Three strictly correlated electrons in a dome-shaped cloud

In continuous three-dimensional space, three electrons have a density ρ ∝ (1 − r²/4) for r < 2. Pairs at distance d repel with w = 1/d. V is the least mean repulsion of any plan, a joint distribution of the 3 positions with density ρ.

Bounds on V are rounded outwards (lower ones down, upper ones up), and percentages come from the printed numbers.

A first bound uses only ∫r²ρ = 3·(12/7) = 36/7. As Σ_{i<j} d² = 3Σ|r_i|² − |Σr_i|², the mean d² of the 3 pairs is at most 1·(36/7) ≈ 5.14, and since w is falling and convex in d², V is at least 3 times w at that d²: V ≥ 1.32.

Upper bounds. The mean number N(r) within r is 1, 2 at r = 1.09, 1.47. Cut ρ into 1200 thin shells of equal weight, deal them into 400 equally likely configurations, optimize each one's angles and rotate it at random. Placing electrons at N(r) = t, 1 + t, 2 + t for 0 < t < 1 gives V ≤ 1.417850, the zigzag t, 2 − t, 2 + t gives 1.401430, and annealing the deal gives 1.394122 (1 s).

Lower bounds. Suppose w ≥ g = u(r) + u(r′) + Σ_{l≤L} K_l(r, r′) P_l(cos θ) at all radii and mutual angles θ, where each kernel K_l is positive semidefinite. Summed over all pairs and self-pairs, its term is a sum of squared multipole moments, which average at least those of ρ (zero for l > 0). So V ≥ 2∫ρu + ½∬ρρK₀ − ½Σ∫ρK_l(r, r). A semidefinite program finds g in 16 radial splines, and interval arithmetic checks it everywhere, lowering it slightly where needed. Gaps to the best plan are relative to its repulsion:
L | unknowns | V ≥ | gap | time | g at r = r′ = 1.3
0 | 136 | 1.226037 | 12% | 5 s | 0.385
1 | 272 | 1.393907 | 0.015% | 7 s | 0.521 + 0.153 cos θ
2 | 408 | 1.393909 | 0.015% | 6 s | 0.521 + 0.154 cos θ
3 | 544 | 1.393914 | 0.015% | 7 s | 0.521 + 0.153 cos θ
Terms of g under 0.0005 in size are left out.

So 1.393914 ≤ V ≤ 1.394122. What follows is uncertified.

The bound's derivative approximates the Kantorovich potential v = δV/δρ; a trap −v would balance the repulsion. The last three columns are averages over the best plan, for an electron at r and for the count within r:
r | N(r) | ρ | v − v(1.8) | r² × outward force | distance to nearest neighbour | count's variance
0.61 | 0.20 | 0.20 | 0.455 | 0.13 | 2.0 | 0.16
0.9 | 0.60 | 0.18 | 0.343 | 0.33 | 1.9 | 0.24
1 | 0.80 | 0.17 | 0.302 | 0.41 | 1.9 | 0.18
1.2 | 1.27 | 0.14 | 0.221 | 0.58 | 2.0 | 0.20
1.3 | 1.54 | 0.13 | 0.182 | 0.67 | 2.0 | 0.38
1.4 | 1.82 | 0.11 | 0.143 | 0.75 | 2.0 | 0.56
1.5 | 2.10 | 0.098 | 0.105 | 0.83 | 2.0 | 0.59
1.6 | 2.37 | 0.081 | 0.0687 | 0.91 | 2.0 | 0.59
1.8 | 2.81 | 0.043 | 0 | 1.06 | 2.1 | 0.27

How closely the rounded series for g follow w at r = r′ = 1.3 (rounded and not yet lowered, they can slightly exceed it):
θ | w | L = 1 | L = 2 | L = 3
15° | 2.947 | 0.669 | 0.670 | 0.669
30° | 1.486 | 0.654 | 0.654 | 0.654
45° | 1.005 | 0.629 | 0.630 | 0.629
60° | 0.769 | 0.598 | 0.598 | 0.598
75° | 0.632 | 0.561 | 0.561 | 0.561
90° | 0.544 | 0.521 | 0.521 | 0.521
105° | 0.485 | 0.481 | 0.481 | 0.481
120° | 0.444 | 0.445 | 0.444 | 0.445
150° | 0.398 | 0.388 | 0.388 | 0.388
180° | 0.385 | 0.368 | 0.367 | 0.368

Each program's dual is a relaxed pair distribution. In any plan 3 + 2⟨Σ_{i<j} P_l(cos θ)⟩ is a mean square, but these distributions need to keep it nonnegative only for l ≤ L:
l | L = 1 | L = 2 | L = 3 | plan
1 | 0.02 | 0.02 | 0.02 | 0.01
2 | 2.3 | 2.3 | 2.3 | 2.3
3 | 6 | 6 | 6 | 6
4 | 1.3 | 1.3 | 1.3 | 1.4
5 | 2.5 | 2.5 | 2.5 | 2.5
6 | 5 | 5 | 5 | 5

Some of the plan's configurations, as radii and angles from the outermost, with their repulsion before rounding:
1.8 at 0°, 1.7 at 122°, 0.48 at 118°: repulsion 1.33
1.8 at 0°, 1.3 at 117°, 0.70 at 114°: repulsion 1.38
1.5 at 0°, 1.3 at 116°, 0.84 at 120°: repulsion 1.42
1.5 at 0°, 1.2 at 116°, 0.95 at 118°: repulsion 1.43
1.7 at 0°, 1.0 at 115°, 1.0 at 115°: repulsion 1.41